Ten pairs in 30 uncorrelated levels, with a repulsion that is offset near the Fermi level

A grain has 30 twofold levels at ε₁, …, ε₃₀ = 0, 0.6, 1.2, 2.6, 3.2, 5, 5.8, 6.2, 7.9, 8.3, 10.7, 11.8, 14, 14.7, 14.8, 16.1, 17, 19.6, 19.7, 20, 21.6, 23.4, 23.4, 24.2, 27.2, 27.2, 28.1, 28.6, 28.8, 29. With b_i† creating a pair in level i and n_i = b_i†b_i = 0 or 1, H = Σ 2ε_i n_i − Σ G_ij b_i†b_j, where G_ij = 0 if both i and j lie in 8…13, and −0.4 otherwise. Bound the lowest energy E of 20 electrons that are all paired (3.0×10⁷ states).

Bounds are rounded outwards (lower ones down, upper ones up). Gaps come from the printed numbers.

The best single filling of ten levels gives E ≤ 81.6 + 2.8 = 84.4. Second-order perturbation theory lowers that by 0.4²/9.4 + 0.4²/11 + 0.4²/11.6 + 0.4²/13.2 + … (191 terms) ≈ 1.021, to 83.379, which the bounds below show to be under E. ⟨H⟩ is linear in the positive matrix P_ij = ⟨b_i†b_j⟩ of trace 10, and a single pair's energies are ≥ 0.18, 1.43, 2.70, 5.43, …, so E ≥ 10·0.18 = 1.80. Yang's cap of 10·21/30 = 7 on P's eigenvalues gives E ≥ 7·0.18 + 3·1.43 ≥ 5.55.

Projected BCS gives E ≤ 83.697, a gain of 0.703 on the single filling, and gaps are shares of that. Minimizing ⟨H⟩ under more and more conditions that every state obeys (⪰ 0 marks a Gram matrix) gives lower bounds:
(1) P ⪰ 0, ⟨n_i⟩ ≤ 1 and Σ⟨n_i⟩ = 10 (465 moments, 0.2 s): E ≥ 77.399, gap 896%. This optimum has |P(8,9)| = 1.00, above √((1 − ⟨n₈⟩)(1 − ⟨n₉⟩)) = √((1 − 1.00)(1 − 1.00)), which (2) forbids.
(2) Holes, ⟨b_i b_j†⟩ ⪰ 0 (465 moments, 0.2 s): E ≥ 83.613, gap 12%.
(3) Positive density matrices for all 435 sets of two levels (900 moments, 1 s): E ≥ 83.613, no gain to these digits.
(4) ⟨n_i n_j⟩ ⪰ 0 and Σ_j ⟨n_i n_j⟩ = 10⟨n_i⟩ (900 moments, 2 s): E ≥ 83.613, no gain to these digits.
(5) The 60 matrices ⟨m b_i†b_j + (1 − m) b_j b_i†⟩ ⪰ 0, with m = n_k or 1 − n_k and i, j ≠ k (900 moments, 6 s): E ≥ 83.613, no gain to these digits.
At (5), dropping (2) gives 83.600, (3) gives 83.613 and (4) gives 83.613.

Some of the moments at some of these optima (uncertified), beside the trial states':
optimum | (1) | (2) | (4) | projected BCS
⟨n₁⟩ | 1.00 | 1.00 | 1.00 | 1.00
⟨n₇⟩ | 1.00 | 1.00 | 1.00 | 1.00
⟨n₈⟩ | 1.00 | 1.00 | 1.00 | 1.00
⟨n₉⟩ | 1.00 | 1.00 | 1.00 | 1.00
⟨n₁₀⟩ | 0.91 | 1.00 | 1.00 | 1.00
⟨n₁₁⟩ | 0.05 | 0.01 | 0.01 | 0.002
⟨n₁₂⟩ | 0.03 | 0.003 | 0.003 | 0.002
⟨n₁₃⟩ | 0.01 | 0.002 | 0.002 | 0.001
⟨n₁₄⟩ | 0.00 | 0.002 | 0.002 | 0.002
⟨n₃₀⟩ | 0.00 | 0.0004 | 0.0004 | 0.0004
P(10,1) | −0.47 | 0.0009 | 0.0009 | 0.002
P(10,9) | 0.96 | 0.004 | 0.004 | 0.002
P(10,11) | 0.21 | 0.03 | 0.03 | −0.02
P(10,12) | 0.16 | 0.02 | 0.02 | −0.01
P(10,30) | 0.00 | −0.01 | −0.01 | −0.01
P's top eigenvalue | 4.70 | 1.03 | 1.03 | 1.03

In all, E is 83.613 to 83.697, with the lower bound from step (2), whose own certificate isn't printed. Other sectors are bounded by separate runs of step (5) and of the trial states. A single electron added to level 11 blocks it and brings ε = 10.7, for an energy of 94.372 to 94.426, while 10 pairs have 83.613 to 83.697 and 11 have 104.961 to 105.044. The first minus the mean of the other two, an odd–even difference, is 0.001 to 0.139, so an unpaired electron in this level costs energy.